Casimir bounds for Mn₆Cu₅ as a polyhedron of 4 triangles, 4 quadrilaterals and 2 pentagons

Sites 1, 2, 3, 7, 8, 9 are Mn²⁺ (s = 5/2); sites 4, 5, 6, 10, 11 are Cu²⁺ (s = 1/2). H = Σ J Sᵢ·Sⱼ over 19 bonds (model values, cm⁻¹):
J = 20 on 1–6, 3–4, 3–5, 6–7, 9–10, 9–11
J = −20 on 4–11, 5–6, 6–10
J = 10 on 2–10, 4–5, 5–8, 10–11
J = 3 on 1–2, 1–3, 2–3, 7–8, 7–9, 8–9
Bound E₀, the lowest of its 1,492,992 energies, by splitting H into solvable pieces.

Bounds, including those in the coupled state's steps, are rounded outwards (lower ones down, upper ones up). Gaps, the slack and its shares come from the printed numbers.

If H is a sum of pieces, E₀ is at least the sum of their lowest eigenvalues. S(A) sums the spins on the sites A, so S(A)² = Σ s(s+1) + 2Σ Sᵢ·Sⱼ. Two such spins of sizes a and b, coupled to c (written a ⊗ b → c), have S(A)·S(B) = [c(c+1) − a(a+1) − b(b+1)]/2. Images are under (1 7)(2 8)(3 9)(4 11)(5 10).

Minimizing each bond, E₀ ≥ −6×3×(5/2)×(5/2 + 1) − 6×20×(1/2)×(5/2 + 1) − 2×10×(1/2)×(5/2 + 1) − 2×10×(1/2)×(1/2 + 1) − 3×20×(1/2)×(1/2) = −432.5. That would need S₃·S(1,2,4,5) = −2×8.75 − 2×1.75 = −21, below its minimum −17.5.

A star is a site with some of its neighbours. A linear program shares the couplings among stars:
  1.5 S₃·S(1,2,4,5) ≥ −1.5×(5/2)×(6 + 1) = −26.25; likewise S₉·S(7,8,10,11)
  1.5 S₁·S(2,3,6) ≥ −1.5×(5/2)×(11/2 + 1) = −24.375; likewise S₇·S(6,8,9)
  1.5 S₂·S(1,3) ≥ −1.5×(5/2)×(5 + 1) = −22.5; likewise S₈·S(7,9)
  8.5 S₃·S(4,5) ≥ −8.5×1×(5/2 + 1) = −29.75; likewise S₉·S(10,11)
  10 S₄·S(3,5) ≥ −10×(1/2)×(3 + 1) = −20; likewise S₁₁·S(9,10)
  10 S₅·S(3,8) ≥ −10×(1/2)×(5 + 1) = −30; likewise S₁₀·S(2,9)
  18.5 S₆·S(1,7) ≥ −18.5×(1/2)×(5 + 1) = −55.5
  −20 S₄·S₁₁ ≥ −20×(1/2)×(1/2) = −5
  −20 S₅·S₆ ≥ −20×(1/2)×(1/2) = −5; likewise S₆·S₁₀
Pairs in several pieces get their full J: 2×1.5 = 3 on 1–2, 1–3, 2–3; 18.5 + 1.5 = 20 on 1–6; 10 + 8.5 + 1.5 = 20 on 3–4, 3–5 (and pairs equivalent by symmetry). So E₀ ≥ −2×26.25 − 2×24.375 − 2×22.5 − 2×29.75 − 2×20 − 2×30 − 55.5 − 5 − 2×5 = −376.25. No weights do better: ⟨Sᵢ·Sⱼ⟩ = −7.875 on 1–2, 7–8; −6.875 on 1–3, 7–9; −1.5 on 1–6, 6–7; −7.125 on 2–3, 8–9; −1.25 on 2–10, 5–8; −1.75 on 3–4, 3–5, 9–10, 9–11; −0.25 on 4–5, 10–11; 0.25 on 4–11, 5–6, 6–10 obeys all such inequalities at this energy. But it makes S(1,2,3)² = 26.25 + 2×(−7.875 − 6.875 − 7.125) = −17.5, below its minimum 0.75.

Adding triangles:
  1.5 S(1,2,3)² ≥ 1.5×(1/2)×(3/2) = 1.125; likewise S(7,8,9)²
  5 S(3,4,5)² ≥ 5×(3/2)×(5/2) = 18.75; likewise S(9,10,11)²
  10 S₅·S(3,8) ≥ −10×(1/2)×(5 + 1) = −30; likewise S₁₀·S(2,9)
  20 S₆·S(1,7) ≥ −20×(1/2)×(5 + 1) = −60
  10 S₃·S₄ ≥ −10×(1/2)×(5/2 + 1) = −17.5; likewise S₉·S₁₁
  −20 S₄·S₁₁ ≥ −20×(1/2)×(1/2) = −5
  −20 S₅·S₆ ≥ −20×(1/2)×(1/2) = −5; likewise S₆·S₁₀
Pairs in several pieces get their full J: 2×10 = 20 on 3–4, 3–5 (and pairs equivalent by symmetry). Subtract the squares' s(s+1) terms, 19×8.75 + 20×0.75 = 181.25. So E₀ ≥ 2×1.125 + 2×18.75 − 2×30 − 60 − 2×17.5 − 5 − 2×5 − 181.25 = −311.5. Bicliques such as S(1,5)·S(3,6) gain nothing.

Any state's mean energy bounds E₀ from above. A collinear state with 2, 4, 5, 6, 9 down frustrates 1–3, 4–5, 4–11, 6–10, 7–8, 10–11 and gives −6×25 − 4×18.75 − 2×12.5 − 5 + 2×2.5 + 2×5 + 2×18.75 = −202.5. In a coupled state Sᵢ acts as gᵢS(A) (projection theorem), with g = 1 at first. Joining A to B adds the energy K times the product S(A)·S(B), where K = Σ J gᵢgⱼ over the bonds between them:
  Align S(1,7) to 5: g = 1/2.
  S₃ with S₄, 5/2 ⊗ 1/2 → 2: product (6 − 8.75 − 0.75)/2 = −1.75, K = 20, energy −35; g scales by (8.75 − 1.75)/6 = 7/6 and −1/6.
  S(3,4) with S₈, 2 ⊗ 5/2 → 9/2: product (24.75 − 6 − 8.75)/2 = 5, K = 0, energy 0; g scales by (6 + 5)/24.75 = 4/9 and 5/9.
  S₉ with S₁₁, 5/2 ⊗ 1/2 → 2: product (6 − 8.75 − 0.75)/2 = −1.75, K = 20, energy −35; g scales by (8.75 − 1.75)/6 = 7/6 and −1/6.
  S₂ with S(9,11), 5/2 ⊗ 2 → 9/2: product (24.75 − 8.75 − 6)/2 = 5, K = 0, energy 0; g scales by (8.75 + 5)/24.75 = 5/9 and 4/9.
  S(1,7) with S₆, 5 ⊗ 1/2 → 9/2: product (24.75 − 30 − 0.75)/2 = −3, K = 2×20×(1/2) = 20, energy −60; g scales by (30 − 3)/24.75 = 12/11 and −1/11.
  S(3,4,8) with S₅, 9/2 ⊗ 1/2 → 4: product (20 − 24.75 − 0.75)/2 = −2.75, K = 20×(14/27) + 10×(−2/27) + 10×(5/9) = 410/27, energy −2255/54; g scales by (24.75 − 2.75)/20 = 11/10 and −1/10.
  S(2,9,11) with S₁₀, 9/2 ⊗ 1/2 → 4: product (20 − 24.75 − 0.75)/2 = −2.75, K = 10×(5/9) + 20×(14/27) + 10×(−2/27) = 410/27, energy −2255/54; g scales by (24.75 − 2.75)/20 = 11/10 and −1/10.
  S(2,9,10,11) with S(3,4,5,8), 4 ⊗ 4 → 4: product (20 − 20 − 20)/2 = −10, K = 2×3×(77/135)×(11/18) − 20×(−11/135)×(−11/135) = 7139/3645, energy < −19.58; g scales by 1/2 and 1/2.
  S(1,6,7) with S(2,3,4,5,8,9,10,11), 9/2 ⊗ 4 → 1/2: product (0.75 − 24.75 − 20)/2 = −22, K = 2×3×(11/36)×(6/11) + 2×3×(77/270)×(6/11) − 2×20×(−1/11)×(−1/20) = 289/165, energy −578/15.
So E₀ ≤ −2×35 − 60 − 2×2255/54 − 19.58 − 578/15 < −271.63, with S = 1/2.

method | certified E₀ | relative gap to −279.28
19 bonds | ≥ −432.50 | 55%
+ 79 stars | ≥ −376.25 | 35%
+ 4 triangles | ≥ −311.50 | 12%
+ 4 bicliques | ≥ −311.50 | 12%
+ mixtures of S(A)², S(B)², S(A)·S(B) on pairs, ≤ 6 connected sites, stars or bicliques (0.7 s) | ≥ −297.04 | 6.4%
SDP, ⟨O†O⟩ ≥ 0 for O linear in the spins (30 moments, <0.1 s) | ≥ −410.42 | 47%
SDP, O quadratic (684 moments, 0.5 s) | ≥ −281.34 | 0.74%
collinear | ≤ −202.50 | 27%
coupled | ≤ −271.63 | 2.7%
matrix-product state (80 multiplets kept, S = 1/2, 2 s) | ≤ −279.28 | 0

Uncertified ⟨Sᵢ·Sⱼ⟩, averaged over images, in the matrix-product state (coupled state in brackets): −4.26 (−3.67) on 1–2, −3.36 (−3.42) on 1–3, −1.47 (−1.50) on 1–6, −3.82 (−3.49) on 2–3, −1.24 (−1.53) on 2–10, −1.73 (−1.75) on 3–4, −1.60 (−1.43) on 3–5, 0.23 (0.20) on 4–5, 0.02 (−0.07) on 4–11, −0.05 (−0.10) on 5–6. The last split's slack, −279.28 + 311.5 = 32.22, divides among its pieces by how far their means in that state (from unrounded correlations) exceed their minima:
piece | mean | minimum | share with images
−20 S₅·S₆ | 1.0 | −5 | 37%
1.5 S(1,2,3)² | 5.05 | 1.125 | 24%
−20 S₄·S₁₁ | −0.4 | −5 | 14%
10 S₅·S(3,8) | −28.4 | −30 | 10%
5 S(3,4,5)² | 20.23 | 18.75 | 9%
20 S₆·S(1,7) | −58.9 | −60 | 3%
10 S₃·S₄ | −17.27 | −17.5 | 1%
Rounding makes the shares total 98%.